³²Si in Elliott's model with Majorana exchange, spin–orbit coupling and pairing: Casimir bounds

³²Si is modelled as six protons and ten neutrons in the sd shell, a finite basis of six oscillator orbitals, outside ¹⁶O. In MeV,
H = −0.02 Q·Q − M − Σl·s − 0.2 P,
where Q = Σ √(16π/5) r²Y₂ is Elliott's quadrupole operator within the shell (oscillator length 1), M sums the exchange of positions over all pairs, Σl·s is the spin–orbit coupling, and P is isovector pairing, which has the eigenvalue 6 on one fully coherent L = S = 0 pair. Bound the ground-state energy E.

Bounds are rounded outwards (lower ones down, upper ones up). Gaps come from the printed numbers.

E is at least the sum of the terms' separate minima, which group theory bounds. Q·Q = 4C − 3L(L + 1) ≤ 4C, with the SU(3) Casimir C = λ² + μ² + λμ + 3λ + 3μ. The orbital symmetry is a Young diagram of 16 boxes, with at most four columns (for the four spin–isospin states), the first two holding at least 10. Its greatest C comes from giving its rows to orbitals (n_z, n_x, n_y) in an extreme order, with λ = Σ(n_z − n_x) and μ = Σ(n_x − n_y). For [4 4 4 2 2],
4·(2,0,0) + 4·(1,1,0) + 4·(0,2,0) + 2·(1,0,1) + 2·(0,1,1) = (14, 14, 4), so (λ, μ) = (0, 10) and C = 130.
Another order gives 4·(2,0,0) + 4·(1,1,0) + 4·(1,0,1) + 2·(0,2,0) + 2·(0,1,1) = (16, 10, 6), so (λ, μ) = (6, 4) and C = 106.
M is fixed by the diagram, as pairs in a row minus pairs in a column: 20 − 26 = −6.
The best eight of the eleven diagrams are:
diagram | quanta | (λ, μ) | C | M | −0.08 C − M
[4 4 4 2 2] | (14, 14, 4) | (0, 10) | 130 | −6 | −4.4
[4 4 3 3 2] | 4·(2,0,0) + 4·(1,1,0) + 3·(1,0,1) + 3·(0,2,0) + 2·(0,1,1) = (15, 12, 5) | (3, 7) | 109 | −8 | −0.72
[4 4 4 2 1 1] | 4·(2,0,0) + 4·(1,1,0) + 4·(0,2,0) + 2·(1,0,1) + (0,1,1) + (0,0,2) = (14, 13, 5) | (1, 8) | 100 | −8 | 0
[4 4 3 3 1 1] | 4·(2,0,0) + 4·(1,1,0) + 3·(1,0,1) + 3·(0,2,0) + (0,1,1) + (0,0,2) = (15, 11, 6) | (4, 5) | 88 | −10 | 2.96
[4 4 3 2 2 1] | 4·(2,0,0) + 4·(1,1,0) + 3·(0,2,0) + 2·(1,0,1) + 2·(0,1,1) + (0,0,2) = (14, 12, 6) | (2, 6) | 76 | −12 | 5.92
[4 3 3 3 3] | 4·(2,0,0) + 3·(1,1,0) + 3·(1,0,1) + 3·(0,2,0) + 3·(0,1,1) = (14, 12, 6) | (2, 6) | 76 | −12 | 5.92
[4 3 3 3 2 1] | 4·(2,0,0) + 3·(1,1,0) + 3·(1,0,1) + 3·(0,2,0) + 2·(0,1,1) + (0,0,2) = (14, 11, 7) | (3, 4) | 58 | −15 | 10.36
[4 4 2 2 2 2] | 4·(2,0,0) + 4·(1,1,0) + 2·(1,0,1) + 2·(0,2,0) + 2·(0,1,1) + 2·(0,0,2) = (14, 10, 8) | (4, 2) | 46 | −16 | 12.32

Next, l·s is 1 in d5/2, 0 in s1/2 and −3/2 in d3/2. Filling in that order with protons and with neutrons, Σl·s ≤ [6·1] + [6·1 + 2·0 + 2·(−3/2)] = 9. The SO(5) quasi-spin Casimir gives P = (16 − v)(14 − v)/8 + [t(t + 1) − T(T + 1)]/2, when v nucleons of isospin t are unpaired. For T ≥ 2, its greatest values are 25 at (v, t, T) = (0, 0, 2), 19 at (2, 1, 2), 18 at (0, 0, 4), 16 at (2, 1, 3) and 15 at (2, 0, 3). Together, E ≥ −4.4 − 1·9 − 0.2·25 = −18.4 MeV.

The density-matrix conditions DQG (⟨O†O⟩ ≥ 0 for O quadratic in the nucleon operators) and T1, T2 (⟨O†O + OO†⟩ ≥ 0 for cubic O), averaged over isospin with ⟨T²⟩ ≥ 6, treat the terms together. The caps Q·Q ≤ 520, M ≤ −6, Σl·s ≤ 9 and P ≤ 25 can be added to them. Gaps to the best upper bound are shares of the quadrupole energy's cap, 10.4 MeV, and the relaxations' means are uncertified.
method | bound | gap | ⟨Q·Q⟩ | ⟨M⟩ | ⟨Σl·s⟩ | ⟨P⟩ | time
separate minima | ≥ −18.40 | 90% | – | – | – | – | –
DQG | ≥ −15.47 | 62% | 614.10 | −3.54 | 1.87 | 24.27 | 80 ms
DQG, caps | ≥ −13.35 | 42% | 520.00 | −6.00 | 4.55 | 21.99 | 90 ms
DQG, T1, T2 | ≥ −11.23 | 21% | 467.30 | −5.24 | 3.48 | 18.24 | 0.7 s
DQG, T1, T2, caps | ≥ −10.99 | 19% | 438.21 | −6.00 | 4.50 | 18.59 | 0.6 s
Hartree–Fock | ≤ −6.86 | – | 415.52 | −6.84 | 3.20 | 11.00 | 0.1 s
diagonalization | ≤ −9.00 | – | 425.32 | −6.81 | 3.82 | 17.45 | 0.8 s

The DQG optimum exceeds Q·Q's cap by 94.1 and M's cap by 2.46. Adding one cap alone raises its bound to −14.70 for Q·Q and −13.36 for M, and the others change nothing to these digits. With T1 and T2, the optimum exceeds M's cap by 0.76. Bounding only the mean of T² admits states of lower isospin, for which these caps needn't hold. In the best trial state, the terms fall short of their caps by 0.02·(520 − 425.32) ≈ 1.89 MeV (Q·Q), 1·(−6 − (−6.81)) ≈ 0.81 MeV (M), 1·(9 − 3.82) ≈ 5.18 MeV (Σl·s) and 0.2·(25 − 17.45) ≈ 1.51 MeV (P). In all, −10.99 ≤ E ≤ −9.00 MeV, with the lower bound from the row for DQG, T1, T2 and caps, whose own certificate isn't printed.